Free energy of the spin-½ transverse-field Ising antiferromagnet on the stacked square–octagon lattice at T = 3

The infinite stacked square–octagon lattice has sites A, B, C and D in each cell (x,y,z). The bonds are A–A(0,0,1), A–B, A–C, A–D(0,−1,0), B–B(0,0,1), B–C(−1,0,0), B–D, C–C(0,0,1), C–D, D–D(0,0,1) and their translates, where a bare letter means cell 0. Each site has Pauli matrices X, Y, Z, and H is the sum of XᵢXⱼ over bonds and −4 Zᵢ over sites. Bound f = −T ln tr e^(−H/T) per site.

Bounds are rounded outwards (lower ones down, upper ones up). Gaps and their scale Δ come from the printed numbers, and Δ is rounded up.

Cover the lattice with copies of a tile of N sites. The product of their Gibbs states gives Nf ≤ −T ln tr e^(−H_tile/T) + ⟨cut bonds⟩ (Gibbs–Bogoliubov).

The tile 1 = A, 2 = B, 3 = C, 4 = D has these levels.
even number of ↓: the characteristic polynomial has the factor E⁴ − 272E² + 2048, and the levels are −16.256, −2.784, 0 (×4), 2.784, 16.256
odd number of ↓: −2 − 2√17, −8 (×2), 2 − 2√17, −2 + 2√17, 8 (×2), 2 + 2√17
With them unrounded, the trace is e^(5.4186) + e^(3.415) + 2e^(8/3) + e^(2.08) + e^(0.93) + … ≈ 300.0, and the cut bonds average zero, so f ≤ −4.2778.

These are the bounds from the most compact tiles found, with times that leave out that search.
N | bonds kept | f ≤ | time
4 | 4 of 10 | −4.2778 | 0.02 s
8 | 12 of 20 | −4.3200 | 0.03 s

Now order the sites by z, then y, then x, then letter. Give each a shield, a few earlier sites, and let h be its bonds to earlier sites plus its field. By strong subadditivity, f is at least the mean over sites of ⟨h⟩ − T[S(site and shield) − S(shield)]. Each term alone is at least −T ln λmax(R), where R is e^(−h/T) traced over the site.
A has the earlier neighbours D(0,−1,0), A(0,0,−1), and R has eigenvalues 4.057 (×2), 4.665 (×2). Its shield then grows by C(−1,0,0), C(0,0,−1).
B has the earlier neighbours A, C(−1,0,0), B(0,0,−1), and R has eigenvalues 4.206 (×6), 5.483 (×2). Its shield then grows by D(0,0,−1).
C has the earlier neighbours A, C(0,0,−1), and R has eigenvalues 4.057 (×2), 4.665 (×2). Its shield then grows by B, B(1,0,−1).
D has the earlier neighbours C, B, D(0,0,−1), and R has eigenvalues 4.206 (×6), 5.483 (×2). Its shield then grows by A(0,1,−1).
So −(3/4) ln(4.665 × 5.483 × 4.665 × 5.483) gives f ≥ −4.87. The Markov entropy decomposition instead minimizes that mean over density matrices that agree wherever their images under H's symmetries overlap, with shields grown to k sites. Its gap to the best tiling's f ≤ −4.3200 is given relative to Δ = 2.38, the most that the best lower bound lets f lie below −T ln 2.
k | unknown averages | f ≥ | gap/Δ | time
2 | 96 | −4.5602 | 10% | 0.4 s
3 | 182 | −4.5146 | 8.2% | 0.3 s
4 | 704 | −4.4547 | 5.7% | 3 s

These are some uncertified averages in the density matrices that attain those bounds, with a dash where none of them holds the sites.
average | k = 2 | k = 3 | k = 4
⟨XX⟩ on A, A(0,0,1) | −0.325 | −0.308 | −0.255
⟨XX⟩ on A, B | −0.327 | −0.284 | −0.258
⟨XX⟩ on A, D(0,−1,0) | −0.325 | −0.295 | −0.266
⟨Z⟩ on A | 0.738 | 0.757 | 0.780
⟨XX⟩ on A, C(−1,0,0) | 0.501 | 0.275 | 0.240
⟨XX⟩ on D(0,−1,0), A(0,0,−1) | 0.511 | 0.439 | 0.222
⟨XX⟩ on D(0,−1,0), C(−1,0,0) | – | −0.470 | −0.368
⟨XX⟩ on A(0,0,−1), C(−1,0,0) | – | −0.457 | −0.366
⟨XX⟩ on A, B(0,0,−1) | 0.505 | 0.418 | 0.235

With translations as the only lattice symmetry, k = 3 gives −4.5222. For comparison, the high-temperature series −T ln 2 − (37/4)T⁻¹ + (265/8)T⁻³ is no bound. It is set beside the bounds on f here.
T | k = 3 ≥ | tiles ≤ | series
12 | −9.134 | −9.030 | −9.069
6 | −5.675 | −5.501 | −5.547
3 | −4.515 | −4.320 | −3.936
3/2 | −4.291 | −4.112 | 2.608
3/4 | −4.301 | −4.099 | 65.665